An electron in a fourfold-symmetric island with 13 facets

In nm, the crystal is cut out by z ≥ 0, x ≤ 3, x + z ≤ 4 and x + y + z ≤ 5, with their images under x → −x, y → −y and x ↔ y. Bound the lowest eigenvalue λ of the continuum −∇² with hard walls, and the confinement energy 38.1λ/m meV for an effective mass of m = 0.2 electron masses.

Bounds are rounded outwards (lower ones down, upper ones up). Gaps, percentages and energies in meV come from the printed bounds.

facet | copies | corners | area | distance from (0, 0, 3/2) | copies×area/distance
z = 0 | 1 | (−3, −2, 0), (−2, −3, 0), (2, −3, 0), (3, −2, 0), (3, 2, 0), (2, 3, 0), (−2, 3, 0), (−3, 2, 0) | 34 | 3/2 | 68/3
x = 3 | 4 | (3, −2, 0), (3, 2, 0), (3, 1, 1), (3, −1, 1) | 3 | 3 | 4
x + z = 4 | 4 | (3, −1, 1), (3, 1, 1), (1, 1, 3), (0, 0, 4), (1, −1, 3) | 5√2 | 5√2/4 | 16
x + y + z = 5 | 4 | (3, 2, 0), (2, 3, 0), (1, 3, 1), (1, 1, 3), (3, 1, 1) | 7√3/2 | 7√3/6 | 12

The volume is 17 + 12 + 50/3 + 49/3 = 62, and a ball of that volume has a lower level (Faber–Krahn), so λ ≥ 1.637. A trial state that is constant on scaled copies of the surface gives λ ≤ π²Σ(area/distance)/(3×volume) ≈ π²×54.667/(3×62.000), at most 2.901.

The section at height z has the area S = 34 − 4z − 2z² for 0 ≤ z ≤ 1, 46 − 20z + 2z² for 1 ≤ z ≤ 3 and 64 − 32z + 4z² for 3 ≤ z ≤ 4. By Faber–Krahn in the plane it costs at least V = (2.4048255…)²π/S, so the lowest level of −f″ + Vf is a lower bound. With each slab's least V, integrate −f″ + Vf = 1.85f downwards from f(4) = 0:

down to z | largest S | V ≥ | −f′/f
3.75 | 0.2500 | 72.6 | 8.67
3.5 | 1.000 | 18.1 | 4.44
3.25 | 2.250 | 8.07 | 2.93
3 | 4.000 | 4.54 | 2.11
2.75 | 6.125 | 2.96 | 1.57
2.5 | 8.500 | 2.13 | 1.18
2.25 | 11.13 | 1.63 | 0.867
2 | 14.00 | 1.29 | 0.595
1.75 | 17.13 | 1.06 | 0.342
1.5 | 20.50 | 0.886 | 0.089
1.25 | 24.125 | 0.753 | −0.188
1 | 28.00 | 0.648 | −0.521
0.75 | 29.88 | 0.608 | −0.970
0.5 | 31.50 | 0.576 | −1.73
0.25 | 32.88 | 0.552 | −3.70
0 | 34.00 | 0.534 | −85

With no node, λ ≥ 1.85. Among states even under x → −x and y → −y, Liu's Crouzeix–Raviart bound (11088 faces) puts the first two levels above 2.00 and 4.03. Given the second, Lehmann–Goerisch turns each Ritz upper bound into a lower one, here with polynomials on 91 tetrahedra:

degree | functions | lower | upper | gap/upper | time
2 | 110 | 2.12 | 2.28 | 7.0% | 20 ms
3 | 382 | 2.2032 | 2.2093 | 0.28% | 40 ms
4 | 920 | 2.20620 | 2.20680 | 0.027% | 90 ms
6 | 3158 | 2.206519 | 2.206606 | 0.0039% | 0.6 s

With 2.206519 ≤ λ ≤ 2.206606, the energy is 420.341 to 420.359 meV, of which Faber–Krahn proves 74% and the slices 84%. The lowest level that is odd under x → −x lies in [3.7583, 3.7610], by the same method, so it is 295.59 to 296.13 meV higher.